Three qubits on a chain with antisymmetric exchange, and one mode with transverse coupling

With Pauli matrices X, Y, Z and an untruncated oscillator a, in units of a's quantum,
H = 1.5(Z₁ + Z₂ + Z₃) − 0.25(X₁Z₂ − Z₁X₂ + X₂Z₃ − Z₂X₃) + a†a + 0.4X₂(a + a†).
Bound the ground energy E from below, by sums of squares and by constraints on the ground state's moments.

Bounds are rounded outwards (lower ones down, upper ones up). Gaps and percentages come from the printed numbers, unless stated otherwise.

H is real. A Ritz state with up to 6 quanta gives E ≤ −4.58222278, which is S ≈ 0.0403 below the uncoupled level at −4.5419. Dropping the square A†A with A = 0.4X₂ + a leaves −0.16 + 1.5(Z₁ + Z₂ + Z₃) − 0.25(X₁Z₂ − Z₁X₂ + X₂Z₃ − Z₂X₃), so E ≥ −4.7020, a gap of 3.0 S.

Any other squares A†A may be dropped too, if what remains acts on the qubits alone. Letting A combine a, a† and qubit operators of the same symmetry gives −4.58287, closing 99% of that gap. Further terms in A, the best pair first, with the runners-up in brackets:
Z₁Z₂a and Z₁Z₂a†: −4.582240, 99.99% closed (in their place, the pair with Z₂Z₃a would reach about −4.582240 and that with Z₂a −4.582240).

Pruned and rounded, such a certificate is H = R + Σ Qᵢⱼvᵢ†vⱼ, with Q positive semidefinite and given by its lower triangle:
v = (X₂, iY₂X₃, iY₂Z₃, a, a†),
Q = [0.779; −0.125, 0.021; 0.74, −0.121, 0.714; 0.252, −0.025, 0.146, 0.968; 0.148, −0.025, 0.146, 0, 0.032].
Expanding reproduces H's terms with oscillators, here up to adjoints:
X₂a: 0.252 + 0.148 = 0.4
a†a: 0.968 + 0.032 = 1
iY₂X₃a: 0.025 − 0.025 = 0
iY₂Z₃a: −0.146 + 0.146 = 0
What remains is R = −1.546 + 1.5(Z₁ + Z₂ + Z₃) − 0.25(X₁Z₂ − Z₁X₂ + X₂Z₃) + 1.48Z₂Z₃, whose lowest eigenvalue gives E ≥ −4.588. This short version closes 95% of the first gap.

Allowing every A that is linear in the oscillator is the same as minimizing ⟨H⟩ over moments of degree 2 with all ⟨A†A⟩ ≥ 0, and gives −4.582234. An eigenstate also has ⟨[H, O]⟩ = 0, which that optimum violates. Of the most violated cases, these four gain most, with shares from unrounded bounds:
[H, X₁a²] = −0.8X₁X₂a − 2X₁a² + 3iY₁a² + 0.5iY₁X₂a² has the mean 0.0056. Imposed alone, it closes 60% of what is left.
[H, X₃a²] = −0.8X₂X₃a − 2X₃a² + 3iY₃a² − 0.5iX₂Y₃a² has the mean −0.0056. Imposed alone, it closes 60% of what is left.
[H, X₁Z₃a²] = −0.8X₁X₂Z₃a − 2X₁Z₃a² + 3iY₁Z₃a² − 0.5i(X₁Z₂Y₃a² − Y₁X₂Z₃a²) has the mean −0.0054. Imposed alone, it closes 59% of what is left.
[H, Z₁X₃a²] = −0.8Z₁X₂X₃a − 2Z₁X₃a² + 3iZ₁Y₃a² + 0.5i(Y₁Z₂X₃a² − Z₁X₂Y₃a²) has the mean 0.0054. Imposed alone, it closes 59% of what is left.
A ground state has ⟨O†[H, O]⟩ ≥ 0 as well, since O cannot lower its energy. One case limits the fourth moment:
O = a²: ⟨0.8X₂a†²a + 2a†²a²⟩ ≤ 0.

In the table O runs over the products whose commutator fits the degree, and ⟨Oᵢ†[H, Oⱼ]⟩ is a positive matrix. A row keeps the bound from a subset of its constraints if that came out higher.
constraints | moments | lower bound | gap/S | time
degree 2: squares | 199 | −4.582234 | 2.8e-4 | 60 ms
and [H, O] | 199 | −4.58222279* | 2.5e-7 | 0.1 s
and O†[H, O] | 199 | −4.58222279* | 2.5e-7 | 1 s
degree 4: squares alone | 491 | −4.582234 | 2.8e-4 | 0.5 s
and O†[H, O] for O = a² | 491 | −4.58222279* | 2.5e-7 | 0.6 s
and [H, O] | 491 | −4.58222279* | 2.5e-7 | 0.8 s
and O†[H, O] | 491 | −4.58222279* | 2.5e-7 | 20 s
*Proved, but the solver was too inaccurate to tell whether these constraints give more.
Squares of degree 4 alone gain nothing, as their quartic terms cannot cancel. The solver's residuals are bounded with the ground state's ‖aᵏψ‖ ≤ 0.4ᵏ, which follows from taking those powers for O. Maximizing ⟨H⟩ under the last row's constraints gives E ≤ −4.5822226 with no trial state.

With ⟨H⟩ held below the Ritz bound, the sixth row encloses these moments of the equal mixture of ground states:
moment | first row's optimum (uncertified) | proved
⟨Z₁⟩ | −0.986 | [−0.9864, −0.9863]
⟨Z₂⟩ | −0.980 | [−0.9796, −0.9795]
⟨Z₃⟩ | −0.986 | [−0.9864, −0.9863]
⟨X₁Z₂⟩ | 0.163 | [0.1627, 0.1628]
⟨Z₁X₂⟩ | −0.002 | [−0.0023, −0.0022]
⟨X₂Z₃⟩ | 0.002 | [0.0022, 0.0023]
⟨Z₂X₃⟩ | −0.163 | [−0.1628, −0.1627]
⟨X₂a⟩ | −0.104 | [−0.1039, −0.1038]
⟨a²⟩ | 0.042 | [0.0415, 0.0416]